Rydberg blockade on a 14-site patch of the honeycomb lattice, at detuning Δ = 1

14 atoms sit on a triangular grid of spacing 1 (dots are empty):
   .   1   2   .
 3   4   .   5   6
   .   7   8   .
 9  10   .  11  12
   .  13  14   .
A radius of 2.3 blockades 49 pairs. No such pair may be doubly excited. In units of half the Rabi frequency, H = −Σ σˣᵢ − Δk on the allowed configurations, where k counts excited atoms and Δ = 1. Bound the lowest energy E₀.

Bounds, including those on Hψ/ψ, ⟨k⟩ and the cliques' levels, are rounded outwards (lower ones down, upper ones up). Widths come from the printed bounds.

Keeping the blockade only inside the cliques {1,2,4,5}, {3,9}, {6,12}, {7,8,10,11,13,14} enlarges the space, which can only lower the energy. Each clique is then a superatom whose drive grows as √size, with lowest level −(1 + √(1 + 4×6))/2 = −3, −(1 + √(1 + 4×4))/2 > −2.562 and −(1 + √(1 + 4×2))/2 = −2, so E₀ ≥ −3 − 2.562 − 2×2 = −9.562.

Off-diagonal elements are ≤ 0, so E₀ ≥ min Hψ/ψ for any ψ > 0 (Barta). The N(k) configurations with k excitations leave at most F(k) atoms free to be excited. Take ψ = 0.7ᵏ. Then Hψ/ψ (last column) is lowest for an excited set that leaves the most free:
k | N | such a set | its free atoms | F | −k/0.7 − k − 0.7F ≥
0 | 1 | {} | {1…14} | 14 | −9.8
1 | 14 | {3} | {2,5,6,8,11,12,13,14} | 8 | −8.03
2 | 42 | {1,6} | {9,10,13,14} | 4 | −7.66
3 | 28 | {1,6,9} | {14} | 1 | −7.99
4 | 2 | {1,6,9,14} | {} | 0 | −9.72
So this ψ gives E₀ ≥ −9.80. From above, ψ = 0.65ᵏ weights the rows by N×0.4225ᵏ ≈ 1, 5.92, 7.50, 2.11, 0.0637. The unrounded weights give ⟨k⟩ ≥ 1.657, so E₀ ≤ −(1 + 2/0.65)⟨k⟩ ≤ −6.75.

Now let ψ be any function of k. Barta gives E₀ ≥ −8.02 if every ratio r(k) = ψ(k+1)/ψ(k) has F(k)r(k) ≤ 8.02 − k − k/r(k−1). Rounding each down:
  r(0) = 8.02/14 → 0.5728
  r(1) = (8.02 − 1 − 1/0.5728)/8 → 0.6592
  r(2) = (8.02 − 2 − 2/0.6592)/4 → 0.7465
  r(3) = (8.02 − 3 − 3/0.7465)/1 → 1.0012
and finally 8.02 − 4 − 4/1.0012 ≈ 0.025 ≥ 0. This is a tridiagonal eigenproblem with squared off-diagonals (k+1)F(k) = 14, 16, 12, 4. Rayleigh's upper bound replaces F(k) by its mean (k+1)N(k+1)/N(k), giving 14, 2²×42/14 ≈ 12.0, 3²×28/42 ≈ 6.00, 4²×2/28 ≈ 1.14.

Or each excited atom brings its own factor:
atoms | neighbours | factor | true occupation ≈
3, 6, 9, 12 | 3: {1,4,7,9,10} | 0.88 | 0.23
1, 2, 13, 14 | 1: {2,3,4,5,7,8} | 0.87 | 0.23
4, 5, 10, 11 | 4: {1,2,3,5,7,8,9,10} | 0.3 | 0.04
7, 8 | 7: {1…5,8,9,10,11,13,14} | 0.18 | 0.01
Of the 87 configurations, none is worse than the first of these three:
  {6,7} excited, none free: −2 − 1/0.88 − 1/0.18 ≥ −8.692
  {5,10} excited, none free: −2 − 2/0.3 ≥ −8.667
  {1,6,10} excited, none free: −3 − 1/0.87 − 1/0.88 − 1/0.3 ≥ −8.620
So E₀ ≥ −8.692, against −9.80 with one factor.

Barta's and Rayleigh's bounds, each optimized separately, with parameters counted after symmetry and widths relative to the 3.1877 that driving provably gains below −4:
  ψ(k), from the two tridiagonal eigenvalues (4 parameters): [−8.0181, −6.8660], 36%
  a factor per excited atom (4 parameters): [−8.5766, −7.0797], 47%
  × a function of k (7 parameters): [−7.5355, −7.1246], 13%
  × a factor per free atom (11 parameters): [−7.3082, −7.1772], 4.1%
  × pair factors at distance 2 in the blockade graph (19 parameters): [−7.2269, −7.1837], 1.4%
  eigenvector (all 87 configurations): [−7.1878, −7.1877]

Eigenvectors also give E₀ ≥ −6.714 at Δ = 0.75 and −7.7227 at 1.25. By concavity in Δ, the ground state's ⟨k⟩ lies between 4(7.1877 − 6.714) = 1.8948 and 4(7.7227 − 7.1877) = 2.14.